Young-diagram inequalities for the SU(5) sawtooth chain

For each n ∈ ℤ, the sites aₙ and bₙ have five states (colours), P swaps two sites, and

H = Σₙ [P(aₙ, bₙ) + P(bₙ, aₙ₊₁) + P(aₙ, aₙ₊₁)].

Bound the ground-state energy per cell, e, in exact rationals.

Bounds and percentage ranges are rounded outwards (lower ends down, upper ends up), but values after ≈ are rounded to the nearest. The gap and percentages come from the printed bounds.

Averaged over n, let x = ⟨P(aₙ, bₙ) + P(bₙ, aₙ₊₁)⟩/2 and y = ⟨P(aₙ, aₙ₊₁)⟩, so that e = 2x + y. A block here is two groups of sites, with one coupling inside each and one between them. The sum P(A) of all swaps in a group equals Σ(column − row) over the boxes of its Young diagram, which has at most five rows and is written by row lengths. The swaps across are P(A; B) = P(A ∪ B) − P(A) − P(B), and α⊗β → γ gives the diagrams of A, B and A ∪ B. A block's lowest level, averaged over its images under the lattice's symmetries, is a linear inequality on the means, and a linear program combines these.

Single bonds give x ≥ −1 and y ≥ −1, so e ≥ −2 − 1 = −3. Such blocks of three, four, five or six gain nothing in x and y alone.

Bring in the uncoupled p = ⟨P(aₙ, bₙ₊₁) + P(bₙ, aₙ₊₂)⟩/2, which must cancel in the end:
- 2P(a₁, a₂; b₁) − P(a₁, a₂) is least for [11]⊗[1] → [111], at 2(−3 + 1) − (−1) = −3, tied with [2]⊗[1] → [21], so 4x − y ≥ −3.
- 2P(a₁, b₂; a₂) − P(a₁, b₂) is least for [11]⊗[1] → [111], at 2(−3 + 1) − (−1) = −3, tied with [2]⊗[1] → [21], so 2x + 2y − p ≥ −3.
- P(a₁, b₁, b₂, a₃, b₃; a₂) is least for [2111]⊗[1] → [21111], at −9 + 5 = −4, so 2x + 2y + p ≥ −4.
Then e = (1/5)(4x − y) + (3/10)(2x + 2y − p) + (3/10)(2x + 2y + p) ≥ −3/5 − 9/10 − 6/5 = −27/10 = −2.7. An optimal point is x = −19/20, y = −4/5, p = −1/2.

All two-group blocks of up to six among seven consecutive sites (ordered a₁, b₁, a₂, …), with 9 unknowns, give e ≥ −691/260 ≈ −2.6577 from 7 inequalities, a separate certificate that is not printed. The uncoupled p was picked with hindsight, by trying subsets of the means in this program's certificate.

From above, take products of antisymmetrized blocks. A swap is −1 inside one, and between blocks its mean is the chance of equal colours. Periods of 1, 2, 3, 4 and 5 cells were searched.
- Single sites, repeated every two cells: give colour 1 to a₁, colour 2 to b₁, b₂ and colour 3 to a₂. Then x = 0 and y = 0, so e ≤ 0.
- Pairs, repeated every two cells: antisymmetrize a₁b₁ in colours {1, 2} and a₂b₂ in colours {3, 4}. Then x = (−2×1 + 2×0)/4 = −1/2 and y = 0, so e ≤ −1.
- Up to five sites, repeated every five cells: antisymmetrize a₁b₁a₂b₂a₃ in a singlet and b₃a₄b₄a₅b₅ in a singlet. Then x = (−8×1 + 2×1/5)/10 = −19/25 and y = (−3×1 + 2×1/5)/5 = −13/25, so e ≤ −51/25 = −2.04.

Numerically, weighted clusters of 7 sites certify e ≥ −2.536 (0.3 s), and a matrix-product state of bond dimension 32 certifies e ≤ −2.313 (6 s). The gap between the rational bounds −691/260 (from all two-group blocks) and −51/25 is 0.618, about 21% of the best upper bound's depth below the infinite-temperature energy of 0.6. By the numerical bounds, the rational lower bound's own error is 19 to 56% of that gap.

The matrix-product state has x = −0.862, y = −0.589 and p = −0.122 (uncertified).